Classical spins with pseudo-dipolar terms on the honeycomb lattice, with J₁, J₂ and P₂

The infinite honeycomb lattice consists of the integer points (x, y) with x − y not divisible by 3, with metric R² = x² + xy + y². Each site has a classical unit vector S in three dimensions, and each pair of class 1 has the energy J₁ S·S′ and each pair of class 2 has the energy J₂ S·S′ + P₂(n·S)(n·S′). For the separation (x, y) from S to S′, n is the shortest integer vector along (x + y, −x, −y).

class | R² | example | pairs per site
1 | 1 | (1,0) to (0,1) | 3/2
2 | 3 | (2,0) to (0,1) | 3

Bound the ground-state energy per site, E₀, for (J₁, J₂, P₂) = (−6, −3, 2), (5, 2, 1), (−2, −3, 2) and (4, 3, −1).

Lower bounds given as decimals are rounded down. Gaps come from the printed bounds.

The Luttinger–Tisza method relaxes |S| = 1 on every site to ⟨|S|²⟩ = 1 on average. The energy is then a quadratic form in Fourier modes, so E₀ ≥ min λ(k), where λ is the lowest eigenvalue of Λ = ½ Σ M e^(ik·r), summed over the separations r from one sublattice to another, with M the matrix of a bond S·MS′. Here k·r = ux + vy, and the sublattices are those of (0,1) and (1,0). The nonzero upper entries are
Λ(1x,1x) = Λ(2x,2x) = J₂(cos(2u−v) + cos(u+v) + cos(u−2v)) + P₂(cos(2u−v) + 4cos(u+v) + cos(u−2v))
Λ(1x,1y) = Λ(2x,2y) = −P₂(2cos(2u−v) + 2cos(u+v) − cos(u−2v))
Λ(1x,1z) = Λ(2x,2z) = P₂(cos(2u−v) − 2cos(u+v) − 2cos(u−2v))
Λ(1x,2x) = Λ(1y,2y) = Λ(1z,2z) = (1/2)J₁(e^(i(u−v)) + e^(iv) + e^(−iu))
Λ(1y,1y) = Λ(2y,2y) = J₂(cos(2u−v) + cos(u+v) + cos(u−2v)) + P₂(4cos(2u−v) + cos(u+v) + cos(u−2v))
Λ(1y,1z) = Λ(2y,2z) = −P₂(2cos(2u−v) − cos(u+v) + 2cos(u−2v))
Λ(1z,1z) = Λ(2z,2z) = J₂(cos(2u−v) + cos(u+v) + cos(u−2v)) + P₂(cos(2u−v) + cos(u+v) + 4cos(u−2v))

Symmetric points of the zone, with some exact eigenvalues, are:
k₁ = (0°, 0°): (6J₂ − 3J₁)/2, (3J₁ + 6J₂)/2, (6J₂ + 18P₂ − 3J₁)/2 (×2), (3J₁ + 6J₂ + 18P₂)/2 (×2)
k₂ = (120°, 0°): (−3J₂ − 9P₂)/2 (×4), −3J₂/2 (×2)
k₃ = (120°, 60°): (−J₁ − 2J₂ − 18P₂)/2, (J₁ − 2J₂ − 18P₂)/2, (−J₁ − 2J₂)/2, (J₁ − 2J₂)/2, (6P₂ − J₁ − 2J₂)/2, (J₁ − 2J₂ + 6P₂)/2

For (−6, −3, 2), the largest singular value of M is 6 in class 1 and 9 in class 2, so term by term E₀ ≥ −(3/2)·6 − 3·9 = −36.
In floating point, λ = −18, −9/2, −18 at the symmetric points. The least found is −18, at k₁ and k₃. A grid of N steps along each reciprocal period misses at most B(2π/N)²/8, where B sums bounds on Λ's second derivatives in those phases. With B = 44, the grids N = 8, 64, 8192 (refined only where needed, in interval arithmetic) each have the least λ = −18, and so prove E₀ ≥ −21.4, −18.054, −18.0001, in 0.3 s.
Parallel spins along (−1,−1,−1) have energies per site, coupling by coupling, of (−9, −9, 0) and E = −18. So −18.0001 ≤ E₀ ≤ −18. Relative to the size of the upper bound, the gaps were 100% (terms) and 0.00056% (Luttinger–Tisza, all from the grid and rounding).

For (5, 2, 1), the largest singular value of M is 5 in class 1 and 8 in class 2, so term by term E₀ ≥ −(3/2)·5 − 3·8 = −63/2.
Here λ = −3/2, −15/2, −27/2 at the symmetric points. The least found is −27/2, at k₃. With B = 106/3, the grids N = 8, 64, 8192 each have the least λ = −27/2, and so prove E₀ ≥ −16.3, −13.543, −13.5001.
Collinear spins with periods (1,1), (3,−3), pointing along [0,1,−1] at (1,0), (0,1); [0,−1,1] at (2,0), (0,2), have energies (−5/2, −2, −9) and E = −27/2. So −13.5001 ≤ E₀ ≤ −27/2. The gaps were 133% (terms) and 0.00074% (Luttinger–Tisza, all from the grid and rounding).

For (−2, −3, 2), the largest singular value of M is 2 in class 1 and 9 in class 2, so term by term E₀ ≥ −(3/2)·2 − 3·9 = −30.
Here λ = −12, −9/2, −16 at the symmetric points. The least found is −16, at k₃. With B = 124/3, the grids N = 8, 64, 8192 each have the least λ = −16, and so prove E₀ ≥ −19.2, −16.050, −16.0001, in 0.1 s.
Collinear spins with periods (1,1), (3,−3), pointing along [0,−1,1] at (1,0), (2,0); [0,1,−1] at (0,1), (0,2), have energies (−1, 3, −18) and E = −16. So −16.0001 ≤ E₀ ≤ −16. The gaps were 88% (terms) and 0.00063% (Luttinger–Tisza, all from the grid and rounding).

For (4, 3, −1), the largest singular value of M is 4 in class 1 and 3 in class 2, so term by term E₀ ≥ −(3/2)·4 − 3·3 = −15.
Here λ = −6, −9/2, −8 at the symmetric points. The least found is −97/12, at k = (47.9°, −47.9°). With B = 68/3, the grids N = 8, 64, 8192 have the least λ = −8.0686, −8.0822, −97/12, and so prove E₀ ≥ −9.9, −8.110, −8.0834, in 0.2 s. The eigenvector there is linearly polarized.
Collinear spins with periods (1,1), (3,−3), pointing along [−2,1,1] at (1,0), (0,1); [2,−1,−1] at (2,0), (0,2), have energies (−2, −3, −3) and E = −8. So −8.0834 ≤ E₀ ≤ −8. The gaps were 88% (terms) and 1.0% (Luttinger–Tisza).